Limits on short-range order in an alloy on the honeycomb lattice

The infinite honeycomb lattice consists of the integer points (x, y) with x − y not divisible by 3, with metric R² = x² + xy + y². A fraction θ of the sites hold solute atoms (n = 1), and the rest host atoms (n = 0). Each symmetry class of pairs has a mean P = ⟨nᵢnⱼ⟩ and a Warren–Cowley parameter α = (P − θ²)/(θ − θ²).

class | R² | example | pairs per site
1 | 1 | (1,0) to (0,1) | 3/2
4 | 7 | (−2,0) to (0,1) | 3

Bound α₄ from both sides, over all arrangements with (θ, α₁) = (1/2, 0.25), (1/4, 0.75), (1/2, −0.8), (1/2, 0.35), (1/2, −0.35) or (2/5, −0.1).

An inequality that holds in every state of a small cluster can be averaged over all the cluster's symmetry images. That makes it a linear constraint on the moments (θ, P₁, P₄) in any configuration, periodic or not. Below, a, b, c, … are the values on a cluster's sites, in order, and brackets give the classes of their pairs. Coexisting domains of periodic structures attain any weighted mean of their moments.

For (1/2, 0.25), P = (1 + α)/4.
Trivially P₁ ≥ 0, so α₁ ≥ −1. Let I be solute atoms only where x − y ≡ 1 mod 3 (2-site cell), with moments (1/2, 0, 0). Pure I attains it.
On the pair a (1,0), b (0,1) [in class 1], L₁ = ⟨a(1−b)⟩ = θ − P₁ ≥ 0.
P₁ = θ − L₁ ≤ 1/2, so α₁ ≤ 1. Let II be the pure host, with moments (0, 0, 0). Let III be the pure solute, with moments (1, 1, 1). The mixture (1/2) II + (1/2) III attains it.

Now fix α₁ = 0.25, so that P₁ = 5/16.
On the 4-site cluster a (1,0), b (2,0), c (−1,1), d (0,−2) [ab in class 1; bc, cd, da in 4], one of a = b, b ≠ c, c ≠ d, d ≠ a must fail. Their failure rates obey (2θ − 2P₁) + 3(1 − 2θ + 2P₄) ≥ 1, or L₂ = 1 − 2θ − P₁ + 3P₄ ≥ 0.
P₄ = (2θ + P₁ + L₂ − 1)/3 ≥ 5/48, so α₄ ≥ −7/12. Let IV be solute atoms only where x − y ≡ 1, 2, 8 mod 9 (6-site cell), with moments (1/2, 1/3, 1/9). The mixture (1/16) I + (15/16) IV attains it.
On a (1,0), b (0,−2), c (−1,1), d (2,0) [da in 1; ab, bc, cd in 4], one of a = b, b = c, c = d, d ≠ a must fail. Their failure rates obey 3(2θ − 2P₄) + (1 − 2θ + 2P₁) ≥ 1, or L₃ = 2θ + P₁ − 3P₄ ≥ 0.
P₄ = (2θ + P₁ − L₃)/3 ≤ 7/16, so α₄ ≤ 3/4. Let V be solute atoms only where x − y ≡ 1, 5 mod 9 (6-site cell), with moments (1/3, 0, 2/9). The mixture (1/8) II + (9/16) V + (5/16) III attains it. These bounds on α₄ span 67% of a lone pair's range, −1 to 1.

For (1/4, 0.75), P = (1 + 3α)/16, so P₁ = 13/64.
On the parallelogram a (2,0), b (1,0), c (0,1), d (−1,1) [ab, bc, cd in 1; da in 4], one of a = b, b = c, c = d, d ≠ a must fail. Their failure rates obey 3(2θ − 2P₁) + (1 − 2θ + 2P₄) ≥ 1, or L₄ = 2θ − 3P₁ + P₄ ≥ 0.
P₄ = 3P₁ + L₄ − 2θ ≥ 7/64, so α₄ ≥ 1/4. Let VI be solute atoms only at (0,−1), (1,−1), (−1,0), (1,0), (−1,1), (0,1), with periods (3,3), (−3,6) (18-site 3×3 cell), with moments (1/3, 2/9, 0). The mixture (15/32) II + (27/64) VI + (7/64) III attains it.
P₄ = (2θ + P₁ − L₃)/3 ≤ 15/64, so α₄ ≤ 11/12. The mixture (21/32) II + (9/64) V + (13/64) III attains it. These bounds on α₄ span 50% of a lone pair's range, −1/3 to 1. They rule out α₄ = 0.

For (1/2, −0.8), P = (1 + α)/4, so P₁ = 1/20.
P₄ = (2θ + P₁ + L₂ − 1)/3 ≥ 1/60, so α₄ ≥ −14/15. The mixture (17/20) I + (3/20) IV attains it.
On the parallelogram a (2,0), b (−1,1), c (0,1), d (1,0) [bc, cd, da in 1; ab in 4], one of a = b, b ≠ c, c ≠ d, d ≠ a must fail. Their failure rates obey (2θ − 2P₄) + 3(1 − 2θ + 2P₁) ≥ 1, or L₅ = 1 − 2θ + 3P₁ − P₄ ≥ 0.
P₄ = 1 − 2θ + 3P₁ − L₅ ≤ 3/20, so α₄ ≤ −2/5. Let VII be solute atoms only at (0,−1), (2,0), (−1,1), (0,1), (1,2), (1,3), with periods (3,−3), (3,3) (12-site cell), with moments (1/2, 1/9, 1/3). The mixture (11/20) I + (9/20) VII attains it. These bounds on α₄ span 27% of a lone pair's range, −1 to 1. They rule out α₄ = 0.

For (1/2, 0.35), P = (1 + α)/4, so P₁ = 27/80.
On a (0,−1), b (3,−1), c (−1,0), d (2,0), e (−1,1), f (0,1), g (0,2), k (1,2), add these lines, whose means follow the arrows:
  4f + 2c − (d + k) − 2(a + e) → 0
  −(ac + bd + gk) − 2(ce + ef + fg) → −9P₁
  2(ad + de + ek) + bf + bk + cg → 9P₄
  3ae − 3df → 0, in a further class 2, with R² = 3
  2dg − 2af → 0, in a further class 3, with R² = 4
  ag − bg → 0, in a further class 5, with R² = 9
  be − ck → 0, in a further class 6, with R² = 12
  ak − bc → 0, in a further class 7, with R² = 13
Over 2⁸ states the least sum is −2, so L₆ = 2 − 9P₁ + 9P₄ ≥ 0.
P₄ = (9P₁ + L₆ − 2)/9 ≥ 83/720, so α₄ ≥ −97/180. Let VIII be host atoms only at (0,−1), (1,−1), (−1,0), (1,0), (−1,1), (0,1), with periods (3,3), (−3,6) (18-site 3×3 cell), with moments (2/3, 5/9, 1/3). The mixture (3/80) VI + (37/40) IV + (3/80) VIII attains it.
P₄ = (2θ + P₁ − L₃)/3 ≤ 107/240, so α₄ ≤ 47/60. The mixture (7/40) II + (39/80) V + (27/80) III attains it. These bounds on α₄ span 66% of a lone pair's range, −1 to 1.

For (1/2, −0.35), P = (1 + α)/4, so P₁ = 13/80.
P₄ = (2θ + P₁ + L₂ − 1)/3 ≥ 13/240, so α₄ ≥ −47/60. The mixture (41/80) I + (39/80) IV attains it.
On the sites of L₆, add:
  4d + 2k − (c + f) − 2(a + e) → 0
  2(ce + ef + fg) + ac + bd + gk → 9P₁
  −(bf + bk + cg) − 2(ad + de + ek) → −9P₄
  3ae − 3df → 0, in class 2
  2af − 2dg → 0, in class 3
  ag − bg → 0, in class 5
  be − ck → 0, in class 6
  bc − ak → 0, in class 7
Over 2⁸ states the least sum is −2, so L₇ = 2 + 9P₁ − 9P₄ ≥ 0.
P₄ = (2 + 9P₁ − L₇)/9 ≤ 277/720, so α₄ ≤ 97/180. Let IX be host atoms only where x − y ≡ 1, 5 mod 9 (6-site cell), with moments (2/3, 1/3, 5/9). The mixture (37/80) V + (3/40) VII + (37/80) IX attains it. These bounds on α₄ span 66% of a lone pair's range, −1 to 1.

For (2/5, −0.1), P = (4 + 6α)/25, so P₁ = 17/125.
On a cluster of 13 sites, optimized weights (not listed), checked on all 2¹³ states, give L₈ = 2 − 4θ − 3P₁ + 9P₄ ≥ 0.
P₄ = (4θ + 3P₁ + L₈ − 2)/9 ≥ 1/1125, so α₄ ≥ −179/270. The mixture (3/5) VI + (49/125) I + (1/125) IV attains it.
P₄ = (2θ + P₁ − L₃)/3 ≤ 39/125, so α₄ ≤ 19/30. The mixture (9/125) II + (99/125) V + (17/125) III attains it. These bounds on α₄ span 78% of a lone pair's range, −2/3 to 1.

The searches whose results were kept took 1 s.